Interstitial ordering on the NbO net, with a hard core, V₄ and V₄′

The infinite NbO net consists of the integer points (x, y, z) with one or two odd coordinates, with metric R² = x² + y² + z². Each site has an occupation n = 0 or 1, and H = Σ V nᵢnⱼ, counting each pair once, with couplings labelled by symmetry class. No two particles may form a pair of class 1, 2 or 3. The particles model guest atoms in the octahedral holes of a bcc metal, ignoring any lower symmetry of the host.

class | R² | example | pairs per site
1 | 1 | (1,0,0) to (1,1,0) | 2
2 | 2 | (1,0,0) to (0,1,0) | 4
3 | 3 | (1,1,0) to (0,0,1) | 4
4 | 4 | (0,1,0) to (2,1,0), a site at its midpoint | 2
4′ | 4 | (−1,0,0) to (1,0,0), no site at its midpoint | 1

Bound the least energy per site E₀ at each filling θ from 0 to close packing, for (V₄, V₄′) = (−5, 3) and (5, −3).

With spatial averages θ = ⟨n⟩ and P = ⟨nᵢnⱼ⟩, the energy per site is E = 2V₄P₄ + V₄′P₄′. An inequality that holds in every state of a small cluster can be averaged over all the cluster's symmetry images. That makes it a linear constraint on these moments in any configuration, periodic or not. Below, a, b, c, … are the values on a cluster's sites, in order, and brackets give the classes of their pairs. Coexisting domains of two structures attain the chord between their points (θ, E). Kanamori's method proves a chord to be E₀ by writing E minus the chord as a sum of nonnegative terms.

For (−5, 3), E = −10P₄ + 3P₄′. A search of periodic cells suggests these structures, with moments (θ, P₄, P₄′):
I: the empty lattice; (0, 0, 0); E = 0
II: particles only where 3x + 3y + 2z ≡ 0 mod 6 (9-site cell); (1/9, 1/9, 0); E = −10/9
III: particles only at (1,0,0), with periods (2,0,0), (0,2,0), (0,0,2) (6-site cell); (1/6, 1/6, 1/6); E = −7/6

On the pair a (0,1,0), b (2,1,0) [in class 4], L₁ = ⟨b(1−a)⟩ = θ − P₄ ≥ 0.
Chord I–II is exact, as E + 10θ = 10L₁ + 3P₄′ ≥ 0.
On the 11-site cluster a (0,0,−1), b (1,0,−1), c (0,−1,0), d (1,−1,0), e (−1,0,0), f (1,0,0), g (0,1,0), k (1,1,0), l (0,0,1), m (1,0,1), o (0,1,1), add these lines, whose means follow the arrows:
  2(k + m) − (a + c + e + f + g + l + o) → −3θ
  −3(bm + dk) → −6P₄
  al + cg + ef → 3P₄′
  ao + co + ek + em − 2(am + ck) → 0, in a further class 5, with R² = 5
Over 31 allowed states the least sum is −1, so L₂ = 1 − 3θ − 6P₄ + 3P₄′ ≥ 0.
Chord II–III is exact, as E − (−θ − 1) = 4L₁ + L₂ ≥ 0.
On the octahedron a (1,0,0), b (0,1,0), c (1,1,0), d (0,0,1), e (1,0,1), f (0,1,1) [all pairs excluded], only one particle fits, so L₃ = 1 − 6θ ≥ 0.
Also 1/6 − θ = (1/6)L₃, so III is close-packed.

So at chemical potential μ the ground state has θ = 1/9 for −10 < μ < −1. A linear program at fixed θ also bounds E₀, starting from the range that the one-site moment leaves each term alone (Fréchet's inequalities). The table gives its bound at the θ of II and III as larger clusters are admitted, and the worst gap there, relative to |E| = 7/6 of III.

θ | 1/9 | 1/6 | gap
each term alone (Fréchet) | −10/9 | −5/3 | 43%
plus L on ≤ 6 sites | −10/9 | −5/3 | 43%
plus L on ≤ 11 sites | −10/9 | −7/6 | 0

For (5, −3), E = 10P₄ − 3P₄′. The candidates are:
I: θ = 0, E = 0
IV: particles only at (1,2,0), (3,2,0), (0,0,1), (2,1,2), (2,3,2), (0,0,3), with periods (4,0,0), (0,4,0), (0,0,4) (48-site cell); (1/8, 0, 1/8); E = −3/8
V: particles only at (0,1,0), (1,0,2), with periods (2,0,0), (0,2,0), (0,0,4) (12-site cell); (1/6, 1/12, 1/6); E = 1/3

On (−1,0,0), (1,0,0) [in class 4′], L₄ = ⟨b(1−a)⟩ = θ − P₄′ ≥ 0.
Chord I–IV is exact, as E + 3θ = 3L₄ + 10P₄ ≥ 0.
On a (0,−1,−1), b (−1,0,−1), c (0,0,−1), d (1,0,−1), e (0,1,−1), f (0,−1,0), g (1,−1,0), k (−1,0,0), l (1,0,0), m (−1,1,0), o (0,1,0), p (1,1,0), r (2,1,0), s (1,2,0), t (0,−1,1), u (−1,0,1), v (0,0,1), w (1,0,1), β (0,1,1), add:
  2(f + k) + a + b + t + u − 3(c + v) − 4(d + e + w + β) − 6(l + o + p + r + s) → −44θ
  6(ls + or) + 4(dw + eβ) + 2(gp + mp) → 24P₄
  −2(fo + kl) → −4P₄′
  4(ds + er + rβ + sw) + 2(gr + ms) + cw + cβ + dv + ev − (ao + av + bl + bv + ct + cu + lu + ot) − 2(dk + ef + fm + fp + fβ + gk + kp + kw) → 0, in class 5
  3(cr + cs + rv + sv) + 2(dβ + ew) − (am + ap + aw + bg + bp + bβ + dm + dt + eg + eu + gu + gβ + mt + mw + pt + pu) → 0, in a further class 6, with R² = 6
Over 253 allowed states the least sum is −6, so L₅ = 3 − 22θ + 12P₄ − 2P₄′ ≥ 0.
Chord IV–V is exact, as E − (17θ − 5/2) = (4/3)L₄ + (5/6)L₅ ≥ 0.
So θ = 1/8 for −3 < μ < 17.

The searches whose results were kept took 0.2 s, with candidate clusters and inequalities already listed.